H₆⁵⁺ as a stretched octahedron: a lower bound from the local energy of a combination of Slater functions

An electron moves around these fixed nuclei, with positions (x, y, z) in bohr:
  1: charge 1 at (2.55, 0, 0)
  2: charge 1 at (0, 2.55, 0)
  3: charge 1 at (−2.55, 0, 0)
  4: charge 1 at (0, −2.55, 0)
  5: charge 1 at (0, 0, 3.96)
  6: charge 1 at (0, 0, −3.96)
E is the ground-state energy. In atomic units, without the constant repulsion between the nuclei, H = −∇²/2 + V, where V is the sum over the nuclei of −(charge)/(distance from the nucleus). Write Δ for ∇².
A variational calculation with many Gaussians gives E ≈ −1.8557 (computed). The task is to prove a lower bound without a basis set.

Terms that are alike share a coefficient, and are written as sums:
  Σ is over all the nuclei
  Σ_A is over nuclei 1, 2, 3 and 4
  Σ_B is over nuclei 5 and 6
  Σ_K is over the pairs (1, 2), (1, 4), (2, 3) and (3, 4), 3.6 apart
  Σ_L is over the pairs (1, 5), (1, 6), (2, 5), (2, 6), (3, 5), (3, 6), (4, 5) and (4, 6), 4.7 apart
  Σ_M is over the pairs (1, 3) and (2, 4), 5.1 apart
  Σ_T is over the triples (1, 2, 3), (1, 4, 3), (2, 1, 4) and (2, 3, 4)
  Σ_U is over the triples (1, 2, 5), (1, 2, 6), (1, 4, 5), (1, 4, 6), (2, 3, 5), (2, 3, 6), (3, 4, 5) and (3, 4, 6)
Inside a sum, a, b and d are the electron's distances from the first, second and third nucleus. So |∇a| = 1 and Δa = 2/a, and c = ∇a·∇b is the cosine of the angle between the directions to the two nuclei. Also r² = x² + y² + z².

For a positive function P, which may have cusps but no kink across a surface, the local energy of φ = P is
  W = Hφ/φ = V − ΔP/(2P).
For any state ψ, integration by parts gives ⟨ψ|H − W|ψ⟩ = ∫|∇ψ − ψ∇φ/φ|²/2 ≥ 0, so E ≥ inf W (Barta's inequality). If P is a linear combination of fixed functions, W ≥ a given bound is one linear constraint on the coefficients for each point, so the best bound comes from linear programs, and needs no integrals. Only a few constraints are active. Adding a multiple of f to P changes W at the rate ((V − W)f − Δf/2)/P. The sum of these rates, weighted by the active constraints' Lagrange multipliers, is the rate at which the best bound starts to change, so it gives the coefficient's sign. The exception is an f that outgrows P far away, as a negative coefficient would then make P negative. Limits are for ε → 0⁺. Where W diverges, the constraint is that its leading coefficient is not negative, and the rates are those of that coefficient. The rates use the printed coefficients. Multipliers and optimized values are only computed. The multipliers add up to 1, apart from those where W diverges, and negligible ones are left out. “Proved” means that P > 0 and W ≥ the bound were verified for all configurations by interval arithmetic on boxes, with 1/r as a coordinate far away, and with each pole bounded through its coefficient. Proved bounds are rounded down, and the gaps and their percentages come from the bounds and E as printed.

Far away, W tends to −k²/2 if P falls off as exp(−kr), so the bound can only approach E if k ≤ √(−2E) ≈ 1.93. Start with equal orbitals on all the nuclei, P = Σ(exp(−1.6a)). At a nucleus, W has a pole with coefficient 1.6/P minus the charge. For one nucleus of each kind:
  nucleus 1: P ≈ 1.008, coefficient 0.587
  nucleus 5: P ≈ 1.002, coefficient 0.597
No pole is negative, and E ≥ −2.74 is proved, which leaves a gap of 0.88 to the computed E. W is lowest at (0, 0, 0), 2.6 from nuclei 1, 2, 3 and 4, which is constraint (1).

Each new term comes from a scan of simple ones, with exponents and constants sized from the variational calculation. Every candidate in turn is added, with all the coefficients roughly optimized, and is set aside if that fails or makes them very large. One of the rest is picked by how close its bound comes to the computed E, with a penalty for a long formula. The other candidates shown are sampled afterwards, favouring those that gain, but leaving out any that beat it or nearly tie. Pairs of the candidates shown are tried too, though some may be skipped. A pair is kept only if it looks clearly better than those tried that include the term picked and have no tiny coefficient. The search also tries dropping a term that it added earlier. These tries are reported only when they are adopted.

Round 1. About 90 candidates are tried for a term βf, including these:
  f = Σ_T((a + b + d) exp(−0.54a − 0.54b − 0.54d)).
  f = Σ_L(exp(−1.6b)/(5 + a)), Δf = Σ_L((−3.2/(b(5 + a)) + 2.56/(5 + a) − 2/(a(5 + a)²) + 3.2c/(5 + a)² + 2/(5 + a)³) exp(−1.6b)).
  f = exp(−1.6√(10 + r²)), Δf = (2.56r²/(10 + r²) + 1.6r²/((10 + r²)√(10 + r²)) − 4.8/√(10 + r²)) exp(−1.6√(10 + r²)).
  f = z² exp(−1.6√(10 + r²))/(10 + r²), Δf = (2/(10 + r²) − 11.2z²/((10 + r²)√(10 + r²)) − 14z²/(10 + r²)² + 2.56r²z²/(10 + r²)² + 8r²z²/((10 + r²)²√(10 + r²)) + 8r²z²/(10 + r²)³) exp(−1.6√(10 + r²)).
  f = Σ_L(ab exp(−1.5a − 1.5b)), Δf = Σ_L((2a/b + 2b/a − 6a − 6b + 2c + 4.5ab − 3ac − 3bc + 4.5abc) exp(−1.5a − 1.5b)).
  f = Σ_L(exp(−1.28a − 0.32b)), Δf = Σ_L((−2.56/a − 0.64/b + 0.1024(17 + 8c)) exp(−1.28a − 0.32b)).
  f = Σ_M((a + b)² exp(−0.8a − 0.8b)), Δf = Σ_M((4(a + b)/a − 1.6(a + b)²/a + 4(a + b)/b − 1.6(a + b)²/b + 4(1 + c) − 6.4(1 + c)(a + b) + 1.28(1 + c)(a + b)²) exp(−0.8a − 0.8b)). It outgrows P far away, so on its own it needs β ≥ 0.
With all the coefficients optimized again:
  f | rate at (1) | best β | bound
  Σ_T((a + b + d) exp(−0.54a − 0.54b − 0.54d)) | 7.4 | 1.3 | −2.13
  Σ_L(exp(−1.6b)/(5 + a)) | −0.0047 | no gain (meaning under about 1% of what is left to gain)
  exp(−1.6√(10 + r²)) | 0.13 | 73 | −2.10
  z² exp(−1.6√(10 + r²))/(10 + r²) | −0.0089 | −1.4 | −2.73
  Σ_L(ab exp(−1.5a − 1.5b)) | 0.0085 | 37 | −2.65
  Σ_L(exp(−1.28a − 0.32b)) | 0.46 | 72 | −2.37
  Σ_M((a + b)² exp(−0.8a − 0.8b)) | 12 | 0.47 | −2.06
Some of their pairs, including the one that looked best, as βf + γg:
  f | g | best β, γ | bound
  Σ_L(exp(−1.28a − 0.32b)) | Σ_M((a + b)² exp(−0.8a − 0.8b)) | 0.35, 0.57 | −2.04
  Σ_T((a + b + d) exp(−0.54a − 0.54b − 0.54d)) | Σ_L(ab exp(−1.5a − 1.5b)) | 1.1, 5.0 | −1.96
  exp(−1.6√(10 + r²)) | Σ_L(ab exp(−1.5a − 1.5b)) | 73, −0.38 | −2.10
  Σ_T((a + b + d) exp(−0.54a − 0.54b − 0.54d)) | z² exp(−1.6√(10 + r²))/(10 + r²) | 1.2, 150 | −2.00
Keep Σ_T((a + b + d) exp(−0.54a − 0.54b − 0.54d)) and Σ_L(ab exp(−1.5a − 1.5b)), so that P = Σ(exp(−1.6a)) + β Σ_T((a + b + d) exp(−0.54a − 0.54b − 0.54d)) + γ Σ_L(ab exp(−1.5a − 1.5b)).
With γ = 5 and β = 1, E ≥ −1.965 is proved, which leaves a gap of 0.11.

Round 2. About 90 candidates are tried for a term δf, including these:
  f = Σ_L((a − b)² exp(−0.8a − 0.8b)), Δf = Σ_L((4(a − b)/a − 1.6(a − b)²/a − 4(a − b)/b − 1.6(a − b)²/b + 4(1 − c) + 1.28(1 + c)(a − b)²) exp(−0.8a − 0.8b)).
  f = Σ_L(exp(−1.6a)/(2 + b)), Δf = Σ_L((−3.2/(a(2 + b)) + 2.56/(2 + b) − 2/(b(2 + b)²) + 3.2c/(2 + b)² + 2/(2 + b)³) exp(−1.6a)).
  f = Σ_U(exp(−0.54a − 0.54b − 0.54d)).
  f = Σ_L(exp(−1.6a)/(5 + b)), Δf = Σ_L((−3.2/(a(5 + b)) + 2.56/(5 + b) − 2/(b(5 + b)²) + 3.2c/(5 + b)² + 2/(5 + b)³) exp(−1.6a)).
  f = exp(−1.6√(10 + r²)).
With all the coefficients optimized again:
  f | best δ | bound
  Σ_L((a − b)² exp(−0.8a − 0.8b)) | 0.23 | −1.934
  Σ_L(exp(−1.6a)/(2 + b)) | 3.2 | −1.942
  Σ_U(exp(−0.54a − 0.54b − 0.54d)) | 8.0 | −1.954
  Σ_L(exp(−1.6a)/(5 + b)) | 6.1 | −1.946
  exp(−1.6√(10 + r²)) | −37 | −1.932
Some of their pairs, including the one that looked best, as δf + ηg:
  f | g | best δ, η | bound
  Σ_U(exp(−0.54a − 0.54b − 0.54d)) | exp(−1.6√(10 + r²)) | 0.24, −35 | −1.928
  Σ_L((a − b)² exp(−0.8a − 0.8b)) | Σ_U(exp(−0.54a − 0.54b − 0.54d)) | 0.43, 4.5 | −1.908
  Σ_L((a − b)² exp(−0.8a − 0.8b)) | exp(−1.6√(10 + r²)) | 0.12, −42 | −1.921
  Σ_L((a − b)² exp(−0.8a − 0.8b)) | Σ_L(exp(−1.6a)/(2 + b)) | 0.42, 4.7 | −1.918
Keep Σ_L((a − b)² exp(−0.8a − 0.8b)) and Σ_U(exp(−0.54a − 0.54b − 0.54d)), so that P = Σ(exp(−1.6a)) + β Σ_T((a + b + d) exp(−0.54a − 0.54b − 0.54d)) + γ Σ_L(ab exp(−1.5a − 1.5b)) + δ Σ_L((a − b)² exp(−0.8a − 0.8b)) + η Σ_U(exp(−0.54a − 0.54b − 0.54d)).
With η = 4, δ = 0.4, γ = 6 and β = 1.4, E ≥ −1.909 is proved, which leaves a gap of 0.053.
At the optimum, the active constraints are:
  (1) (1, 2.7, 0), 1.0 from nucleus 2: multiplier 0.76
  (2) (0, 2.7, 3.1), 2.8 from nucleus 5: multiplier 0.24

Round 3. So far k = 1.6. Try other values in P = Σ(exp(−ka)) + β Σ_T((a + b + d) exp(−ka/3 − kb/3 − kd/3)) + γ Σ_L(ab exp(−1.5a − 1.5b)) + δ Σ_L((a − b)² exp(−0.5ka − 0.5kb)) + η Σ_U(exp(−ka/3 − kb/3 − kd/3)), with k/3 rounded up to two digits, optimizing the coefficients for each:
  k = 1.3: set aside (meaning that the optimization failed, or made a coefficient far larger)
  k = 1.5: −1.916
  k = 1.6: −1.908
  k = 1.8: −2.054
  k = 1.9: −2.171
So k stays at 1.6.

Round 4. About 90 candidates are tried for a term ζf, including these:
  f = Σ_M((a + b) exp(−0.8a − 0.8b)), Δf = Σ_M((2/a − 1.6(a + b)/a + 2/b − 1.6(a + b)/b − 3.2(1 + c) + 1.28(1 + c)(a + b)) exp(−0.8a − 0.8b)). It outgrows P far away, so ζ ≥ 0.
  f = Σ_A(a² exp(−3a)), Δf = Σ_A((6 − 18a + 9a²) exp(−3a)).
  f = z² exp(−3√(3 + r²)), Δf = (2 + 9r²z²/(3 + r²) + 3r²z²/((3 + r²)√(3 + r²)) − 21z²/√(3 + r²)) exp(−3√(3 + r²)).
  f = Σ_A(a² exp(−1.6a)), Δf = Σ_A((6 − 9.6a + 2.56a²) exp(−1.6a)). It outgrows P far away, so ζ ≥ 0.
  f = Σ_A(exp(−3a)), Δf = Σ_A((9 − 6/a) exp(−3a)).
  f = Σ_B(a² exp(−1.6a)), Δf = Σ_B((6 − 9.6a + 2.56a²) exp(−1.6a)). It outgrows P far away, so ζ ≥ 0.
With all the coefficients optimized again:
  f | rates at (1), (2) | weighted sum | best ζ | bound
  Σ_M((a + b) exp(−0.8a − 0.8b)) | −0.0078, 0.012 | −0.0030 | no gain
  Σ_A(a² exp(−3a)) | 0.087, −0.011 | 0.063 | 0.42 | −1.889
  z² exp(−3√(3 + r²)) | −0.000061, −0.00017 | −0.000087 | no gain
  Σ_A(a² exp(−1.6a)) | 0.047, 0.30 | 0.11 | 0.032 | −1.906
  Σ_A(exp(−3a)) | −0.12, −0.0024 | −0.092 | −0.14 | −1.895
  Σ_B(a² exp(−1.6a)) | −0.018, 0.43 | 0.090 | 0.21 | −1.903
Keep Σ_A(a² exp(−3a)), so that P = Σ(exp(−1.6a)) + β Σ_T((a + b + d) exp(−0.54a − 0.54b − 0.54d)) + γ Σ_L(ab exp(−1.5a − 1.5b)) + δ Σ_L((a − b)² exp(−0.8a − 0.8b)) + η Σ_U(exp(−0.54a − 0.54b − 0.54d)) + ζ Σ_A(a² exp(−3a)).
With ζ = 0.4, η = 7, δ = 0.45, γ = 3 and β = 1.4, E ≥ −1.889 is proved, which leaves a gap of 0.033.
At the optimum, the active constraints are:
  (1) (0, 1.46, 0), 1.1 from nucleus 2: multiplier 0.63
  (2) (2.5, 0, 2.8), 2.8 from nuclei 1 and 5: multiplier 0.23
  (3) (0.4, 2.5, 0), 0.40 from nucleus 2: multiplier 0.14

Round 5. The term Σ_L(ab exp(−1.5a − 1.5b)) now adds little, as the others alone can reach −1.889.
Drop it, so that P = Σ(exp(−1.6a)) + β Σ_T((a + b + d) exp(−0.54a − 0.54b − 0.54d)) + δ Σ_L((a − b)² exp(−0.8a − 0.8b)) + η Σ_U(exp(−0.54a − 0.54b − 0.54d)) + ζ Σ_A(a² exp(−3a)).
With ζ = 0.5, η = 7, δ = 0.35 and β = 1.25, E ≥ −1.891 is proved, which leaves a gap of 0.035.
At the optimum, the active constraints are:
  (1) (1.46, 0, 0), 1.1 from nucleus 1: multiplier 0.66
  (2) (0, 2.1, 2.5), 2.5 from nucleus 2: multiplier 0.2
  (3) (0.39, 2.52, 0), 0.39 from nucleus 2: multiplier 0.14

Round 6. About 90 candidates are tried for a term γf, including these:
  f = Σ_B(exp(−3a)), Δf = Σ_B((9 − 6/a) exp(−3a)).
  f = Σ_K(exp(−1.28a − 0.32b) + exp(−0.32a − 1.28b)), Δf = Σ_K((−2.56/a − 0.64/b + 0.1024(17 + 8c)) exp(−1.28a − 0.32b) + (−0.64/a − 2.56/b + 0.1024(17 + 8c)) exp(−0.32a − 1.28b)).
  f = Σ_L(exp(−1.6b)/(2 + a)), Δf = Σ_L((−3.2/(b(2 + a)) + 2.56/(2 + a) − 2/(a(2 + a)²) + 3.2c/(2 + a)² + 2/(2 + a)³) exp(−1.6b)).
  f = Σ_K(exp(−1.6b)/(5 + a) + exp(−1.6a)/(5 + b)), Δf = Σ_K((−3.2/(a(5 + b)) + 2.56/(5 + b) − 2/(b(5 + b)²) + 3.2c/(5 + b)² + 2/(5 + b)³) exp(−1.6a) + (−3.2/(b(5 + a)) + 2.56/(5 + a) − 2/(a(5 + a)²) + 3.2c/(5 + a)² + 2/(5 + a)³) exp(−1.6b)).
  f = Σ_U(abd exp(−0.54a − 0.54b − 0.54d)).
With all the coefficients optimized again:
  f | rates at (1), (2), (3) | weighted sum | best γ | bound
  Σ_B(exp(−3a)) | −0.000022, −0.0050, −0.0000059 | −0.0010 | no gain
  Σ_K(exp(−1.28a − 0.32b) + exp(−0.32a − 1.28b)) | 0.0048, −0.026, 0.15 | 0.019 | 0.65 | −1.8818
  Σ_L(exp(−1.6b)/(2 + a)) | −0.0021, −0.012, −0.0017 | −0.0040 | −1.8 | −1.8822
  Σ_K(exp(−1.6b)/(5 + a) + exp(−1.6a)/(5 + b)) | −0.0088, −0.0075, 0.083 | 0.0043 | 2.5 | −1.8831
  Σ_U(abd exp(−0.54a − 0.54b − 0.54d)) | −0.29, 1.1, −1.3 | −0.15 | no gain
Keep Σ_K(exp(−1.28a − 0.32b) + exp(−0.32a − 1.28b)), so that P = Σ(exp(−1.6a)) + β Σ_T((a + b + d) exp(−0.54a − 0.54b − 0.54d)) + δ Σ_L((a − b)² exp(−0.8a − 0.8b)) + η Σ_U(exp(−0.54a − 0.54b − 0.54d)) + ζ Σ_A(a² exp(−3a)) + γ Σ_K(exp(−1.28a − 0.32b) + exp(−0.32a − 1.28b)).
With γ = 0.7, ζ = 0.5, η = 6.3, δ = 0.2 and β = 1.56, E ≥ −1.883 is proved, which leaves a gap of 0.027.

In all, P = Σ(exp(−1.6a)) + 1.56 Σ_T((a + b + d) exp(−0.54a − 0.54b − 0.54d)) + 0.2 Σ_L((a − b)² exp(−0.8a − 0.8b)) + 6.3 Σ_U(exp(−0.54a − 0.54b − 0.54d)) + 0.5 Σ_A(a² exp(−3a)) + 0.7 Σ_K(exp(−1.28a − 0.32b) + exp(−0.32a − 1.28b))
gives E ≥ −1.883. The gap is 1.5% of the binding energy, −E.